Ground-state bootstrap of a soft mode with three components

On the whole of ℝ³, with ħ = 1, H = ½(p_x² + p_y² + p_z²) + V and
  V = −0.5(x² + y² + z²) + 0.5(x² + y² + z²)² + 0.5(x² + y² + z²)³ + 2x + 0.5xyz.
Bound the ground energy E₀ on both sides.

Bounds, including derived ones, are rounded outwards (lower ones down, upper ones up). Widths, growth factors and percentages come from the printed numbers, and keep two significant digits.

Expanded, V = 0.5x⁶ + 1.5x⁴y² + 1.5x⁴z² + 1.5x²y⁴ + 3x²y²z² + 1.5x²z⁴ + 0.5y⁶ + 1.5y⁴z² + 1.5y²z⁴ + 0.5z⁶ + 0.5x⁴ + x²y² + x²z² + 0.5y⁴ + y²z² + 0.5z⁴ + 0.5xyz − 0.5x² − 0.5y² − 0.5z² + 2x. The ground state is invariant under (y, z) → (−y, −z) and (y, z) → (z, y). The partial derivatives of V are
  V_x = 3x⁵ + 6x³y² + 6x³z² + 3xy⁴ + 6xy²z² + 3xz⁴ + 2x³ + 2xy² + 2xz² + 0.5yz − x + 2
  V_y = 3x⁴y + 6x²y³ + 6x²yz² + 3y⁵ + 6y³z² + 3yz⁴ + 2x²y + 2y³ + 2yz² + 0.5xz − y
  V_z = 3x⁴z + 6x²y²z + 6x²z³ + 3y⁴z + 6y²z³ + 3z⁵ + 2x²z + 2y²z + 2z³ + 0.5xy − z
Stationarity, ⟨[H, O]⟩ = 0, gives
  O = xp_x: ⟨p_x²⟩ = 3⟨x⁶⟩ + 6⟨x⁴y²⟩ + 6⟨x⁴z²⟩ + 3⟨x²y⁴⟩ + 6⟨x²y²z²⟩ + 3⟨x²z⁴⟩ + 2⟨x⁴⟩ + 2⟨x²y²⟩ + 2⟨x²z²⟩ + 0.5⟨xyz⟩ − ⟨x²⟩ + 2⟨x⟩
  O = yp_y: ⟨p_y²⟩ = 3⟨x⁴y²⟩ + 6⟨x²y⁴⟩ + 6⟨x²y²z²⟩ + 3⟨y⁶⟩ + 6⟨y⁴z²⟩ + 3⟨y²z⁴⟩ + 2⟨x²y²⟩ + 2⟨y⁴⟩ + 2⟨y²z²⟩ + 0.5⟨xyz⟩ − ⟨y²⟩
  O = p_x: 3⟨x⁵⟩ + 6⟨x³y²⟩ + 6⟨x³z²⟩ + 3⟨xy⁴⟩ + 6⟨xy²z²⟩ + 3⟨xz⁴⟩ + 2⟨x³⟩ + 2⟨xy²⟩ + 2⟨xz²⟩ + 0.5⟨yz⟩ − ⟨x⟩ + 2 = 0
So E₀ = ⟨ε⟩, with ε = 2x⁶ + 6x⁴y² + 6x⁴z² + 6x²y⁴ + 12x²y²z² + 6x²z⁴ + 2y⁶ + 6y⁴z² + 6y²z⁴ + 2z⁶ + 1.5x⁴ + 3x²y² + 3x²z² + 1.5y⁴ + 3y²z² + 1.5z⁴ + 1.25xyz − x² − y² − z² + 3x.

Every state has ⟨O†O⟩ ≥ 0, and the ground state also has ⟨O†[H, O]⟩ ≥ 0, as O cannot lower its energy.

Give weight 1 to x, y and z and weight 3 to each momentum. Both conditions, for all O up to a total weight, and stationarity, for products of two such O, form a semidefinite program in the moments. Its least and greatest ⟨H⟩ bound E₀, and its duals are checked exactly. The width between the bounds is relative to the zero-point energy, E₀ − min V ≈ 3.41.

constraints | free moments | lower | upper | width | seconds
⟨V⟩ with position moments only | 29 | −1.6154 | none | — | 0.04
weight 3, without ⟨O†[H, O]⟩ ≥ 0 | 28 | 1.741 | none | — | 0.06
weight 3 (23 operators) | 37 | 1.741 | 2.41 | 0.20 | 0.1
weight 4 (47 operators) | 85 | 1.778 | 1.7978 | 0.0058 | 0.6
weight 5 (86 operators) | 159 | 1.79425 | 1.79456 | 9.1×10⁻⁵ | 3
weight 6 (150 operators) | 259 | 1.7943636 | 1.79436594 | 6.9×10⁻⁷ | 31

Trial states give E₀ ≤ 1.849 (Hartree product) and E₀ ≤ 1.7943651 (24 oscillator states a variable). The bootstrap's upper bound passes the first at weight 4.

With constraints left out at weight 4, each bound's distance from the opposite end of the best interval, [1.7943636, 1.7943651], grows by the factor in brackets:

restriction | lower | upper
no O above weight 3 mixes variables | 1.748 (×2.8) | 2.25 (×130)
⟨O†O⟩ only without momenta | 0.12 (×100) | 2.11 (×92)
⟨O†O⟩ only to weight 3 | 1.741 (×3.3) | 2.10 (×89)
no O of weight 4 acts on x | 1.743 (×3.1) | 2.32 (×150)
no O of weight 4 acts on y or z | 1.746 (×3.0) | 2.32 (×150)

The same constraints bound other means. The further columns are uncertified.

mean of | certified at weight 4 | a loose optimum at weight 3, without ⟨O†[H, O]⟩ ≥ 0 | Hartree product state
x | [−0.3773, −0.3700] | −0.37 | −0.36
x² | [0.3305, 0.3363] | 0.33 | 0.32
y² | [0.2124, 0.2155] | 0.21 | 0.21
x²y² | [0.0617, 0.0659] | 0.068 | 0.067
yz | [0.0009, 0.0037] | 0.0019 | 0 within 10⁻⁴
x⁴ | [0.2564, 0.2664] | 0.27 | 0.24
p_x² | [1.355, 1.386] | 1.34 | 1.38

O = y + z + 0.16xy + 0.16xz − 0.04y³ − 0.05y²z − 0.05yz² − 0.04z³ has zero mean, ⟨O[H, O]⟩ ≤ 0.8298 and ⟨O²⟩ ≥ 0.357, so E₁ − E₀ ≤ 2.325 (diagonalization gives 2.264). The variance of x is at least 0.188, so the dipole sum rule makes its polarizability at least 4 × 0.188² ≥ 0.141. A Gaussian with variances 0.17, 0.2 and 0.2, centred at (−0.35, 0, 0), gives E₀ ≤ 1.935, above the best upper bound by 4.1% of the zero-point energy.